Ground-state conditions that use the Hamiltonian: two C–O π bonds and two lone pairs of methylglyoxal with the three bonds at C4 each 32° out of plane

Methylglyoxal (C₃H₄O₂, SMILES CC(=O)C=O, with its heavy atoms numbered from the left), with the three bonds at C4 each 32° out of plane. Bond lengths in Å: C2–O3, C4–O5 1.20. We keep 8 electrons in 6 atom-centred combinations of RHF/6-31G* orbitals, and freeze the other 30. They are 1 = sp(O5), 2 = p(C4), 3 = p(O5), 4 = p(C2), 5 = p(O3), 6 = p′(O3).

H = Σ h_pq E_pq + ½ Σ (pq|rs)(E_pq E_rs − δ_qr E_ps), where E_pq = a_p†a_q + b_p†b_q, and a and b annihilate up and down electrons. Our bounds are for this finite model, defined by these rounded integrals, with h_pq = h_qp, (pq|rs) = (qp|rs) = (rs|pq) and all others zero. Repulsion integrals under 2 were replaced by their mean field. All energies are in millihartree.
h11 = −3511, h22 = −2375, h33 = −3165, h44 = −2514, h55 = −3155, h66 = −3148, h12 = 4, h13 = −49, h14 = 6, h15 = −8, h23 = −151, h24 = −98, h25 = −1, h26 = 35, h34 = −30, h35 = −6, h36 = −11, h45 = −150, h46 = −3, h56 = 1
(11|11) = 888, (11|22) = 324, (11|33) = 738, (11|44) = 236, (11|55) = 165, (11|66) = 167, (22|22) = 665, (22|33) = 379, (22|44) = 293, (22|55) = 206, (22|66) = 217, (33|33) = 802, (33|44) = 264, (33|55) = 180, (33|66) = 184, (44|44) = 652, (44|55) = 383, (44|66) = 380, (55|55) = 806, (55|66) = 695, (66|66) = 739
(12|12) = 4, (13|13) = 108, (23|23) = 7, (24|24) = 3, (34|34) = 2, (45|45) = 7, (46|46) = 2, (56|56) = 38
(11|14) = 6, (11|15) = 4, (11|23) = −22, (11|24) = 4, (11|26) = 6, (11|34) = −3, (11|35) = 4, (11|45) = −4, (22|12) = 8, (22|13) = −6, (22|23) = −12, (22|24) = −5, (22|26) = 11, (22|34) = 4, (22|36) = −3, (22|45) = −4, (33|13) = 3, (33|14) = 4, (33|15) = 3, (33|23) = −14, (33|24) = 5, (33|26) = 8, (33|35) = 4, (33|36) = 2, (33|45) = −5, (44|12) = −4, (44|13) = 16, (44|14) = −10, (44|23) = 2, (44|24) = 2, (44|26) = −2, (44|34) = −2, (44|36) = −4, (44|45) = −7, (55|12) = −2, (55|13) = 9, (55|14) = −5, (55|16) = 2, (55|25) = 3, (55|26) = −5, (55|34) = −4, (55|35) = 2, (55|45) = −11, (66|12) = −2, (66|13) = 9, (66|14) = −5, (66|16) = 2, (66|25) = 2, (66|26) = −5, (66|34) = −4, (66|35) = 2, (66|45) = −8
(12|13) = −11, (13|14) = −2, (13|23) = 2, (13|24) = 2

We want to raise a lower bound on the energy E of the lowest singlet by using that it is an eigenstate, and not just any state. The variational 2-RDM (two-electron reduced density matrix) lower bound, or bootstrap, is a semidefinite program. Its unknowns are the one- and two-body moments (expectation values), and it minimizes ⟨H⟩ under conditions that the true state meets. The moments that it finds, the minimizer, need not be those of any state. They can be taken real, and averaged over spin rotations. They obey the sum rules ⟨N⟩ = 8, ⟨E_pq N⟩ = 8⟨E_pq⟩ and ⟨S²⟩ = 0, with ⟨b_p†a_q S₊⟩ = 0 since S₊ = Σ a_p†b_p annihilates a singlet. The usual conditions are ⟨O†O⟩ ≥ 0 for every O that removes two electrons (the P condition), adds two (Q) or moves one (G), and each splits into a singlet and a triplet block by the spin of O. We first tried the removal, attachment and spin-flip conditions below on top of P, Q and G, with thresholds just under the exact ones, but together they closed under 1% of the gap. So, to give them more to do, we start with P and Q alone. At each step we try further conditions, going on to larger ones, up to a limit, if none gains much. We shortlist them by their results, and from that list keep the cheapest that gains at least three quarters as much as the best.

For orbital 1, say, n1 = E11, m1 = 2 − n1, q1 = n1 − 1, S1 is its spin, and z1 and s1 project on zero and single occupation. A configuration lists the number of electrons in each orbital. The upper bound comes from a trial state, here the lowest singlet eigenvector, at −15374.724. Its main configurations, with their weights rounded down, are 211112 36.9%, 211022 23.9%, 202112 12.0%, 202022 7.7%, 220112 5.3%, 220022 3.6%. Numbers are computed in floating point unless they are called proved. Proved bounds are rounded outwards. Unproved energies and gains can be off by 1 in their last digit, as we round them so that they add up. Working uses the printed numbers, an expectation value given without working uses the unrounded moments, and a 0 may be a small number rounded.

If O takes the state into sectors whose energies are all at least E + Δ, then ⟨O†[H, O]⟩ ≥ Δ⟨O†O⟩. With O a combination of single annihilators (removal) or creators (attachment), this is a matrix condition on the two-body moments, as in the extended Koopmans theorem. For spin flips, O is a combination of the a_p†b_q, and we add the same inequality for O†, which cancels the three-body terms.

We need proved thresholds Δ. The trial state proves E ≤ −15374.723, and P, Q and G prove these bounds on the neighbouring sectors, all rounded outwards.
Removing an electron gives a doublet, at least −14907.802. So removal energies are at least −14907.802 − (−15374.723) ≥ 466.
Adding an electron gives a doublet, at least −15182.058. So attachment energies are at least −15182.058 − (−15374.723) ≥ 192.
Flipping a spin gives a triplet, at least −15208.998. So spin-flip energies are at least −15208.998 − (−15374.723) ≥ 165.

Step 1. P and Q give −15386.792, which leaves a gap of 12.068. We show a few of the moments, rounded, in units of 10⁻³. We mostly pick ones that differ a lot from the trial state's, or that a test below depends on.
moment | meaning | trial state | minimizer
m6 | holes in p′(O3) | 20 | 74
s5 | p(O3) singly occupied | 568 | 590
q4q5 | excess electrons in p(C2) times excess electrons in p(O3) | −408 | −342
S2·S6 | spin correlation of p(C4) and p′(O3) | −8 | −31
E26 | an electron from p′(O3) to p(C4) | −146 | −222
E36 | an electron from p′(O3) to p(O5) | 120 | 190
E26n2 | an electron from p′(O3) to p(C4), times electrons in p(C4) | −79 | −98
Against the trial state, the minimizer changes the terms of H that move no electrons by −9.13. Among the others, it saves most on moving an electron from p′(O3) to p(C4) (−6.22), then an electron from p(C4) to p(C2) (−4.22), then an electron from p′(O3) to p(O5) (−1.96).

The largest Δ at which each condition holds in the trial state is 522 for removal, 199 for attachment and 248 for spin flips, and in the minimizer 521, 167 and 133. That leaves out the eigenvectors of the right-hand side's matrix with eigenvalues under 0.0001.

At each step we search separately for broken removal, attachment and spin-flip inequalities, and reserve up to two numbered tests for them in this step, and up to one in each later step, even if other kinds of test promise more. To find the other numbered tests, we scan thousands of simple inequalities at the minimizer, and pick a few that it breaks, favouring short ones with a large estimated gain.

(1) This tests the energy of flipping a spin in p(C4) and p′(O3), with O = −a2†b6 − a6†b2 + 13 a6†b6. We write out the commutator's largest terms, with the moments as plain numbers, and add the others last.
⟨[O†, [H, O]]⟩ = ⟨−(12605/3) E26 − (14560/3) E26q5 + 3933 E26n2 − 364 + 305 s2 + (2470/3) E56E25 − 405 q5 + …⟩ = −(12605/3)(−0.2215) − (14560/3)(−0.1604) + 3933(−0.0977) − 364 + 305(0.6719) + (2470/3)(0.1827) − 405(0.3399) + (−56.13) ≈ 1122.45
⟨O†O + OO†⟩ = ⟨1 − q2 + 169 m6 − 338 z6 + q2m6 + (4/3) S2·S6 + 26 E26 − 52 E26m6 − 2 E26²⟩ = 7.8109
With Δ = 165, ⟨[O†, [H, O]]⟩ − Δ⟨O†O + OO†⟩ = 1122.45 − 165(7.8109) ≈ −166.35, which is impossible. The trial state gives 201.47. Mixing in 166.35/367.82 ≈ 45% of the trial state would repair it, so alone it can close at most that much of the gap.

(2) This tests the energy of adding an electron to p(O5), p(O3) and p′(O3), with O = −a3† − a5† + 5 a6†.
⟨O†[H, O]⟩ = ⟨−609 + 8789 q5m6 − 8129.5 m6 − 2752 E36 + 2192.5 E36q5 + 2447 E36n3 + 398 s3 + …⟩ = −609 + 8789(0.0692) − 8129.5(0.0741) − 2752(0.1901) + 2192.5(0.1432) + 2447(0.1101) + 398(0.6757) + 769.01 ≈ 494.97
⟨O†O⟩ = ⟨1 − ½ q3 − ½ q5 + (25/2) m6 − E53 + 5 E36 + 5 E56⟩ = 2.8463
With Δ = 192, ⟨O†[H, O]⟩ − Δ⟨O†O⟩ = 494.97 − 192(2.8463) ≈ −51.52, which is impossible. The trial state gives 25.86. So alone it can close at most 51.52/77.38 ≈ 67% of the gap.

(3) Let F be the part of H on p(C2) and p(O3), with the mean field of electrons outside (2 in orbital 1, 1 in orbital 2, 1 in orbital 3, 2 in orbital 6), which makes h44 = −729.5, h55 = −1087 and h45 = −183.
Diagonalizing it for each number of electrons and spin that can occur there, and rounding down to eighths, shows that F is at least: (0, 0) 0, (1, ½) −1164.125, (2, 0) −1717.875, (2, 1) −1440.5, (3, ½) −1462.125, (4, 0) −657.
With X = n4 + n5 − 2 and T = S4 + S5, it follows that F ≥ L = −1719 − 149 X + 340 X² + 87 T². This is a subsystem constraint.
As plain numbers, the minimizer has ⟨F⟩ = −1695.44, ⟨X⟩ = 0.0641, ⟨X²⟩ = 0.1139 and ⟨T²⟩ = 0.0242, so ⟨F − L⟩ = −1695.44 + 1719 + 149(0.0641) − 340(0.1139) − 87(0.0242) ≈ −7.72, which is impossible. The trial state gives 2.01. So alone it can close at most 7.72/9.73 ≈ 79% of the gap.

Erdahl's T1 condition is ⟨O†O + OO†⟩ ≥ 0 for any sum O of products of three annihilators. The three-body terms cancel. T2 is like T1, but for products of a creator followed by two annihilators. Braces limit O to some orbitals. Three sets in braces give the orbitals for each of O's three factors. Doublet or quartet limits O to that spin.
A condition's cost is its number of Lagrange multipliers: one for an equation or inequality, and r(r + 1)/2 for each spin block with r rows, which makes 2034 for P, Q and G. Its least eigenvalue is that of its matrix at the current minimizer, in the moments' units, with a row for each distinct product of operators. Its gain is the rise in the bound when we add it and solve again.
To search for good orbitals for a type of condition, we estimate the gains of many choices, solve with up to three of the most promising, and list the best. Other candidates may just take the orbitals of a numbered test. In all we solve with 14 conditions, and list 10.
condition | cost | least eigenvalue | gain
(3) alone | 1 | – | 2.276
(2) alone | 1 | – | 0.198
(1) alone | 1 | – | 0.078
removal energies ≥ 466 | 21 | – | 0.000
attachment energies ≥ 192 | 21 | – | 0.307
quartet T2 on {3,4,5}†{3,5,6}{4,5,6} | 171 | −23 | 6.591
T1 on {2,4,5,6} | 220 | −25 | 7.160
spin-flip energies ≥ 165 | 666 | – | 0.363
triplet G | 666 | −40 | 6.835
singlet G | 666 | −70 | 10.213
We keep singlet G, and the gap falls to 1.855.

Step 2. The unit is now 10⁻⁴.
moment | meaning | trial state | minimizer
S2·S4 | spin correlation of p(C4) and p(C2) | −180 | −534
S2·S5 | spin correlation of p(C4) and p(O3) | 80 | 384
S3·S4 | spin correlation of p(O5) and p(C2) | 4 | 297
E26 | an electron from p′(O3) to p(C4) | −1457 | −1502
E42 | an electron from p(C4) to p(C2) | 1814 | 1941

The stability condition is ⟨[O†, [H, O]]⟩ ≥ 0 for every combination O of the E_pq, which keeps N and S and so can't lower the energy.
We solve with 9 conditions, and list 8.
condition | cost | least eigenvalue | gain
attachment energies ≥ 192 | 21 | – | 0.000
removal energies ≥ 466 | 21 | – | 0.000
quartet T2 on {3,4,5} | 45 | −37 | 0.496
T1 on {3,4,5,6} | 220 | −69 | 0.656
T1 on {2,4,5,6} | 220 | −61 | 0.630
triplet G | 666 | −145 | 0.987
stability condition | 666 | – | 0.000
spin-flip energies ≥ 165 | 666 | – | 0.000
The last addition has cut the gain of attachment energies ≥ 192 from 0.307 to 0.000. We keep triplet G, and the gap falls to 0.868.

Step 3.
moment | meaning | trial state | minimizer
S2·S4 | spin correlation of p(C4) and p(C2) | −180 | −274
S2·S5 | spin correlation of p(C4) and p(O3) | 80 | 145
S3·S4 | spin correlation of p(O5) and p(C2) | 4 | 65
E26 | an electron from p′(O3) to p(C4) | −1457 | −1497
E42 | an electron from p(C4) to p(C2) | 1814 | 1863

We solve with 7 conditions, and list 6.
condition | cost | least eigenvalue | gain
removal energies ≥ 466 | 21 | – | 0.000
attachment energies ≥ 192 | 21 | – | 0.000
quartet T2 on {2,3,4}†{3,5}{4,5} | 45 | −12 | 0.167
T1 on {3,4,5,6} | 220 | −17 | 0.182
T1 on {2,3,4,5} | 220 | −24 | 0.273
spin-flip energies ≥ 165 | 666 | – | 0.000
We keep T1 on {2,3,4,5}, and the gap falls to 0.595.

Step 4.
moment | meaning | trial state | minimizer
S2·S4 | spin correlation of p(C4) and p(C2) | −180 | −218
S2·S5 | spin correlation of p(C4) and p(O3) | 80 | 105
S3·S4 | spin correlation of p(O5) and p(C2) | 4 | 25
E26 | an electron from p′(O3) to p(C4) | −1457 | −1496
E42 | an electron from p(C4) to p(C2) | 1814 | 1840
Against the trial state, the minimizer changes the terms of H that move no electrons by −0.17. Among the others, it saves most on moving an electron from p(C4) to p(C2) (−0.49), then an electron from p′(O3) to p(C4) (−0.34), then an electron from p(O5) to p(C2) (−0.18).

We can ask that a few orbitals have a positive reduced density matrix, with only the electron numbers and spins that the other orbitals can complete. Its higher moments are new unknowns, shared with any other condition on those orbitals. A density matrix has a row for each allowed state. Higher moments are chosen to make the least eigenvalue as large as possible, even where kept conditions share them.
We solve with 13 conditions, and list 9.
condition | cost | least eigenvalue | gain
attachment energies ≥ 192 | 21 | – | 0.000
removal energies ≥ 466 | 21 | – | 0.000
quartet T2 on {2,3,4}†{3,5}{4,5} | 45 | −2.7 | 0.019
T1 on {3,4,5,6} | 220 | −1.1 | 0.004
T1 on {1,2,3,4} | 220 | −2.4 | 0.034
density matrices of {1,3,6}, {2,3,4} and {3,4,5} | 273 | −0.60 | 0.236
quartet T2 on {2,3,4,5,6}†{2,4,5}{3,4,5} | 465 | −8.1 | 0.265
T2 on {2,3,4,6}†{2,4}{3,4} | 484 | −4.0 | 0.064
spin-flip energies ≥ 165 | 666 | – | 0.000
We keep the density matrices of {1,3,6}, {2,3,4} and {3,4,5}, and the gap falls to 0.359.

Step 5.
moment | meaning | trial state | minimizer
m6 | holes in p′(O3) | 203 | 217
S2·S4 | spin correlation of p(C4) and p(C2) | −180 | −190
S3·S5 | spin correlation of p(O5) and p(O3) | −210 | −218
E26 | an electron from p′(O3) to p(C4) | −1457 | −1487
E42 | an electron from p(C4) to p(C2) | 1814 | 1826

We solve with 16 conditions, and list 9.
condition | cost | least eigenvalue | gain
attachment energies ≥ 192 | 21 | – | 0.000
removal energies ≥ 466 | 21 | – | 0.000
T1 on {2,4,5,6} | 220 | −2.2 | 0.026
density matrices of {1,2,4}, {1,3,4}, {1,4,6} and {2,4,5} | 364 | −0.31 | 0.053
quartet T2 on {2,3,4,5,6}†{2,4,5}{3,4,5} | 465 | −5.0 | 0.085
spin-flip energies ≥ 165 | 666 | – | 0.000
T1 on {1,2,3,4,5} | 875 | −2.6 | 0.046
T2 on {2,4,5}†{2,3,4}{2,3,4,5} | 1206 | −4.4 | 0.022
quartet T2 on {1,2,3,5,6}†{2,4,5,6}{3,4,5,6} | 1275 | −7.0 | 0.124
We keep quartet T2 on {1,2,3,5,6}†{2,4,5,6}{3,4,5,6}, and the gap falls to 0.235.

How much does the threshold matter? The least spin-flip energy, from the sectors' lowest eigenvalues, is 247.2. We impose the spin-flip condition with several thresholds, valid or not.
Δ | bound at the start | with our other additions
65 | −15386.792 | −15374.959
165 | −15386.429 | −15374.959
252 | −15384.517 | −15374.644
267 | −15379.398 | over 100 above the trial state
347 | over 100 above the trial state | over 100 above the trial state
From Δ = 252 on, a result lies above the trial state's −15374.724. So a threshold that is only guessed can give a false bound.

T2′ extends T2 by letting each of its two squares add its own single annihilators, on any of the same orbitals, to O.
Our five additions cost 3100. Leaving out each addition in turn would lose 1.132, 0.014, 0.000, 0.053 and 0.124. So T1 on {2,3,4,5} could now be dropped. For comparison, P, Q and G leave 0.868 alone, or 0.003 with all of T2′.

For the conditions that we kept, the Lagrange multipliers write H as a constant plus terms with nonnegative expectation values (a sum-of-squares certificate, too long to print). Rounding them and the trial state, checking in exact arithmetic and rounding the result outwards proves −15374.959 ≤ E ≤ −15374.723.
Evaluating the certificate in the trial state shows where the remaining gap is, rounded so as to add up: 0.039 in P, 0.031 in Q, 0.087 in singlet G, 0.009 in triplet G, 0.021 in the density matrices of {1,3,6}, {2,3,4} and {3,4,5} and 0.048 in quartet T2 on {1,2,3,5,6}†{2,4,5,6}{3,4,5,6}. The other condition has under 0.001.